Weighted Anderson clusters for the spin-(1, 2) Heisenberg ladder with unequal legs, and with biquadratic exchange

Each cell n ∈ ℤ has spins aₙ and bₙ of lengths 1 and 2 (ħ = 1), and

H = Σₙ [aₙ·aₙ₊₁ + 0.5 bₙ·bₙ₊₁ + 2 aₙ·bₙ − 0.5 (aₙ·aₙ₊₁)² − 0.25 (bₙ·bₙ₊₁)² − (aₙ·bₙ)²].

Bound the ground-state energy per cell, e, by sharing each coupling among its copies in a finite cluster, equally and then optimally.

Gaps come from the printed, rounded bounds.

If the translates of K add up to H, then e is at least K's lowest level. All bounds are verified and rounded outwards. On the consecutive sites a₁, b₁, a₂, b₂ (written a₁…b₂), equal shares give

K = a₁·a₂ + (1/2) b₁·b₂ + a₁·b₁ + a₂·b₂ − (1/2) [(a₁·a₂)² + (a₁·b₁)² + (a₂·b₂)²] − (1/4) (b₁·b₂)².

For total spin 0, with a₁ + b₁ of length 1, 2 or 3, the matrix is [[−479/20, −6√15/5, −3√21/20], [−6√15/5, −133/12, −37√35/60], [−3√21/20, −37√35/60, −187/15]]. The lowest sectors of K begin at −25.7041 for total spin 0 (3 multiplets), −23.181 for 1 (7), −19.216 for 2 (9) and −13.600 for 3 (8). So e ≥ −25.705.

On b₁…b₃, equal shares give

K = a₂·a₃ + (1/4) (b₁·b₂ + b₂·b₃) + a₂·b₂ + a₃·b₃ − (1/2) [(a₂·a₃)² + (a₂·b₂)² + (a₃·b₃)²] − (1/8) [(b₁·b₂)² + (b₂·b₃)²].

The lowest sectors of K begin at −20.306 for total spin 0 (9 multiplets), −21.407 for 1 (24), −23.7892 for 2 (33) and −20.477 for 3 (33). So e ≥ −23.790.

The lowest multiplet has ⟨b₁·b₂⟩ = −4.43 and ⟨b₂·b₃⟩ = −4.31; ⟨a₂·b₂⟩ = −2.69 and ⟨a₃·b₃⟩ = −2.83; ⟨(b₁·b₂)²⟩ = 23.52 and ⟨(b₂·b₃)²⟩ = 22.55; ⟨(a₂·b₂)²⟩ = 8.01 and ⟨(a₃·b₃)²⟩ = 8.42. To first order, moving part of a positive coupling to a copy with a higher mean, or of a negative coupling to a copy with a lower mean, raises the level, though the joint optimum need not follow this for every copy. Optimizing and rounding gives

K = a₂·a₃ + 0.28 b₁·b₂ + 0.22 b₂·b₃ + 1.74 a₂·b₂ + 0.26 a₃·b₃ − 0.5 (a₂·a₃)² − 0.12 (b₁·b₂)² − 0.13 (b₂·b₃)² − 0.64 (a₂·b₂)² − 0.36 (a₃·b₃)².

The lowest sectors of K begin at −20.492 for total spin 0, −21.569 for 1, −23.7132 for 2 and −20.920 for 3. So e ≥ −23.714.

Matrix-product states of bond dimension χ give e ≤ −21.542 (χ = 2), −22.591 (χ = 4), −22.826 (χ = 8), −22.918 (χ = 16), −22.939 (χ = 32) and −22.945 (χ = 48). For 5 of the 8 clusters tried, picked by their results, the table has the lower bound with equal shares, that level's total spin, and the bound with optimized shares. A gap is the distance to −22.945 as a fraction of that bound's depth below the infinite-temperature energy of −23/3.

cluster | spins | states | equal shares | total spin | gap | optimized | gap | time
a₁…b₂ | 4 | 225 | −25.705 | 0 | 18% | −25.705 | 18% | 0.01 s
b₁…b₃ | 5 | 1125 | −23.790 | 2 | 5.5% | −23.714 | 5.0% | 0.09 s
b₁…a₄ | 6 | 3375 | −23.600 | 3 | 4.3% | −23.558 | 4.0% | 0.3 s
a₁…a₄ | 7 | 10125 | −23.616 | 2 | 4.4% | −23.476 | 3.5% | 1 s
b₁…b₄ | 7 | 16875 | −23.700 | 1 | 4.9% | −23.427 | 3.2% | 3 s

So −23.427 ≤ e ≤ −22.945. The lower bound comes from the row b₁…b₄, whose shares are listed below.

On b₁…b₄, the rounded shares below, listed from left to right, prove e ≥ −23.427. At the optimum, some state of the lowest level gives all copies of a term one mean. The means are uncertified.

term | copies' means at equal shares | new shares | common mean at the optimum | trial state
aₙ·aₙ₊₁ | −0.91, −0.96 | 0.52, 0.48 | −0.931 | −0.855
bₙ·bₙ₊₁ | −4.84, −3.55, −4.65 | 0.09, 0.31, 0.1 | −4.231 | −3.985
aₙ·bₙ | −2.74, −2.74, −2.88 | 0.69, 1.44, −0.13 | −2.792 | −2.802
(aₙ·aₙ₊₁)² | 2.02, 2.05 | −0.31, −0.19 | 2.013 | 1.934
(bₙ·bₙ₊₁)² | 25.34, 19.47, 23.99 | −0.07, −0.11, −0.07 | 22.043 | 20.863
(aₙ·bₙ)² | 8.11, 8.12, 8.58 | −0.39, −0.44, −0.17 | 8.279 | 8.311

Periodic rings have the uncertified energies per cell −21.4740 for 3 cells (above [−23.427, −22.945]) and −23.3987 for 4 (inside).

With coupling J on (aₙ·bₙ)², the cluster b₁…b₃ has these rounded best shares. The upper bounds use χ ≤ 16.

J | equal-share bound | shares of bₙ·bₙ₊₁ | aₙ·bₙ | (bₙ·bₙ₊₁)² | (aₙ·bₙ)² | e ≥ | e ≤
−0.25 | −17.926 | 0.3, 0.2 | 1.58, 0.42 | −0.12, −0.13 | −0.16, −0.09 | −17.855 | −16.942
−0.5 | −19.800 | 0.28, 0.22 | 1.64, 0.36 | −0.12, −0.13 | −0.32, −0.18 | −19.724 | −18.864
−1.5 | −27.973 | 0.28, 0.22 | 1.82, 0.18 | −0.12, −0.13 | −0.96, −0.54 | −27.904 | −27.143
−2 | −32.265 | 0.3, 0.2 | 1.88, 0.12 | −0.12, −0.13 | −1.3, −0.7 | −32.202 | −31.463